Three qubits on a chain with XX coupling, and two modes with bond and longitudinal coupling

With Pauli matrices X, Y, Z and untruncated oscillators a and b, in units of a's quantum,
H = 0.5(X₁X₂ + X₂X₃) + a†a + b†b + 0.6(X₁X₂ − X₂X₃)(a + a†) + 0.4(Z₁ + Z₂ + Z₃)(b + b†).
Bound the ground energy E from below, by sums of squares and by constraints on the ground state's moments.

Bounds are rounded outwards (lower ones down, upper ones up). Gaps and percentages come from the printed numbers, unless stated otherwise.

H is real and commutes with Z₁Z₂Z₃, X₁X₂X₃(−1)^(b†b) and the relabelling (3 → 1, 1 → 3, a → −a). A Ritz state with up to 16 quanta gives E ≤ −1.83398291, which is S ≈ 0.834 below the uncoupled level at −1.000. Dropping the squares A†A with A = 0.6(X₁X₂ − X₂X₃) + a and A†A with A = 0.4(Z₁ + Z₂ + Z₃) + b leaves −1.2 + 0.5(X₁X₂ + X₂X₃) − 0.32(Z₁Z₂ + Z₁Z₃ + Z₂Z₃) + 0.72X₁X₃, so E ≥ −2.5482, a gap of 0.86 S.

Any other squares A†A may be dropped too, if what remains acts on the qubits alone. Letting A combine a, a†, b, b† and qubit operators of the same symmetry gives −2.1534, closing 55% of that gap. Further terms in A, the best pair first, with the runners-up in brackets:
X₁X₃a and X₁X₃a†: −2.1237, 59% closed (in their place, the pair with Z₁Z₃a would reach about −2.1313 and that with Y₁Y₃a −2.1363).
(i(X₁Y₂a − Y₂X₃a)) and (i(X₁Y₂a† − Y₂X₃a†)): −2.0013, 77% closed (in their place, the pair with (Y₁Y₂Z₃a − Z₁Y₂Y₃a) would reach about −2.0508 and that with Y₁Y₃b −2.1104).
(Y₁Y₂Z₃a − Z₁Y₂Y₃a) and (Y₁Y₂Z₃a† − Z₁Y₂Y₃a†): −1.9340, 86% closed (in their place, the pair with Y₁Y₃b would reach about −1.9421 and that with Z₁Z₃b −1.9596).
Y₁Y₃b and Y₁Y₃b†: −1.9149, 89% closed (in their place, the pair with X₁X₃b would reach about −1.9153 and that with Z₁Z₃b −1.9340).
(i(Y₁X₂b − X₂Y₃b)) and (i(Y₁X₂b† − X₂Y₃b†)): −1.8831, 93% closed (in their place, the pair with (X₁X₂Z₃b − Z₁X₂X₃b) would reach about −1.8831 and that with X₁X₃b −1.9106).

Pruned and rounded, such a certificate is H = R + Σ Qᵢⱼvᵢ†vⱼ, with Q positive semidefinite and given by its lower triangle:
v = (a, X₁X₃a),
Q = [0.251; 0.249, 0.251].
v = (Z₁ + Z₃, Z₂, i(X₁Y₂ + Y₂X₃), i(X₁Y₃ + Y₁X₃), X₁Z₂X₃, Y₁Z₂Y₃, b, b†, i(X₁Y₂a − Y₂X₃a), i(X₁Y₂a† − Y₂X₃a†)),
Q = [0.188; 0.064, 0.677; 0.037, 0.123, 0.048; 0.039, 0.029, 0.034, 0.039; 0.089, −0.251, 0.034, 0.089, 0.374; 0.022, −0.051, 0.014, 0.026, 0.098, 0.029; 0.39, 0.232, 0.05, 0.031, 0, −0.006, 0.935; 0.01, 0.168, 0.05, 0.031, 0, 0.006, 0, 0.065; −0.02, 0.358, 0.07, 0.02, −0.126, −0.023, −0.015, 0.104, 0.216; 0.022, 0.038, −0.013, −0.022, −0.078, −0.023, 0.104, −0.015, 0, 0.033].
Expanding reproduces H's terms with oscillators, for example:
Z₁b: 0.39 + 0.01 = 0.4
Z₂b: 0.232 + 0.168 = 0.4
X₁X₂a: 0.358 + 0.038 + 0.126 + 0.078 = 0.6
a†a: 0.251 + 0.251 + 2·0.216 + 2·0.033 = 1
b†b: 0.935 + 0.065 = 1
Y₁Y₂a: 0.02 − 0.022 − 0.02 + 0.022 = 0
iX₁Y₂b: −0.05 + 0.05 = 0
iX₁Y₃b: −0.031 + 0.031 = 0
iX₁Y₂Z₃a: −0.02 − 0.022 + 0.02 + 0.022 = 0
iY₁X₂Z₃a: −0.023 + 0.023 = 0
What remains is R = −1.761 + 0.186(X₁X₂ + X₂X₃) + 0.006(Y₁Y₂ + Y₂Y₃) − 0.002(Z₁Z₂ + Z₂Z₃) + 0.316X₁X₃ + 0.258(Y₁Y₃ − Z₁Z₃), whose lowest eigenvalue gives E ≥ −2.082. This short version closes 65% of the first gap.

Allowing every A that is linear in the oscillators is the same as minimizing ⟨H⟩ over moments of degree 2 with all ⟨A†A⟩ ≥ 0, and gives −1.8378. An eigenstate also has ⟨[H, O]⟩ = 0, which that optimum violates. Of the most violated cases, these four gain most, with shares from unrounded bounds:
[H, Y₁Y₂Z₃b] = −0.4Y₁Y₂ − 0.4i(X₁Y₂Z₃ + Y₁X₂Z₃) − Y₁Y₂Z₃b − 0.8i(X₁Y₂Z₃b² + X₁Y₂Z₃b†b + Y₁X₂Z₃b² + Y₁X₂Z₃b†b) has the mean 0.037. Imposed alone, it closes 12% of what is left.
[H, Z₂b] = −0.4 − 0.4(Z₁Z₂ + Z₂Z₃) − Z₂b − i(X₁Y₂b + Y₂X₃b) − 1.2i(X₁Y₂ab + X₁Y₂a†b − Y₂X₃ab − Y₂X₃a†b) has the mean 0.028. Imposed alone, it closes 6.4% of what is left.
[H, X₁X₂Z₃b] = −0.4X₁X₂ + 0.4i(X₁Y₂Z₃ + Y₁X₂Z₃) − iX₁Y₃b − X₁X₂Z₃b + 1.2i(X₁Y₃ab + X₁Y₃a†b) + 0.8i(X₁Y₂Z₃b² + X₁Y₂Z₃b†b + Y₁X₂Z₃b² + Y₁X₂Z₃b†b) has the mean −0.027. Imposed alone, it closes 5.6% of what is left.
[H, Z₁b] = −0.4 − 0.4(Z₁Z₂ + Z₁Z₃) − Z₁b − iY₁X₂b − 1.2i(Y₁X₂ab + Y₁X₂a†b) has the mean 0.014. Imposed alone, it closes 3.5% of what is left.
A ground state has ⟨O†[H, O]⟩ ≥ 0 as well, since O cannot lower its energy. The cases that limit the fourth moments are
O = a²: ⟨1.2(X₁X₂a†²a − X₂X₃a†²a) + 2a†²a²⟩ ≤ 0.
O = ab: ⟨0.4(Z₁a†b†a + Z₂a†b†a + Z₃a†b†a) + 0.6(X₁X₂a†b†b − X₂X₃a†b†b) + 2a†b†ab⟩ ≤ 0.
O = b²: ⟨0.8(Z₁b†²b + Z₂b†²b + Z₃b†²b) + 2b†²b²⟩ ≤ 0.

In the table O runs over the products whose commutator fits the degree, and ⟨Oᵢ†[H, Oⱼ]⟩ is a positive matrix.
constraints | moments | lower bound | gap/S | time
degree 2: squares | 68 | −1.8378 | 0.0046 | 20 ms
and [H, O] | 68 | −1.8356 | 0.0019 | 20 ms
and O†[H, O] | 68 | −1.8356 | 0.0019 | 50 ms
degree 4: squares alone | 297 | −1.8378 | 0.0046 | 0.4 s
and O†[H, O] for O = a², ab, b² | 297 | −1.83451 | 6.3e-4 | 0.3 s
and [H, O] | 297 | −1.83419 | 2.5e-4 | 0.3 s
and O†[H, O] | 297 | −1.83398317 | 3.1e-7 | 3 s
Squares of degree 4 alone gain nothing, as their quartic terms cannot cancel. The solver's residuals are bounded with the ground state's ‖aᵏψ‖ ≤ 1.2ᵏ and ‖bᵏψ‖ ≤ 1.2ᵏ, which follow from taking those powers for O. Maximizing ⟨H⟩ under the last row's constraints gives E ≤ −1.8329 with no trial state.

With ⟨H⟩ held below the Ritz bound, the sixth row encloses these moments of the equal mixture of ground states:
moment | first row's optimum (uncertified) | proved
⟨X₁X₂⟩ | −0.191 | [−0.205, −0.202]
⟨Z₁b⟩ | −0.791 | [−0.807, −0.801]
⟨Z₂b⟩ | −0.727 | [−0.737, −0.731]
⟨X₁X₂a⟩ | −0.424 | [−0.401, −0.394]
⟨a²⟩ | 0.508 | [0.473, 0.482]
⟨a†a⟩ | 0.369 | [0.328, 0.337]
⟨b†b⟩ | 0.848 | [0.862, 0.870]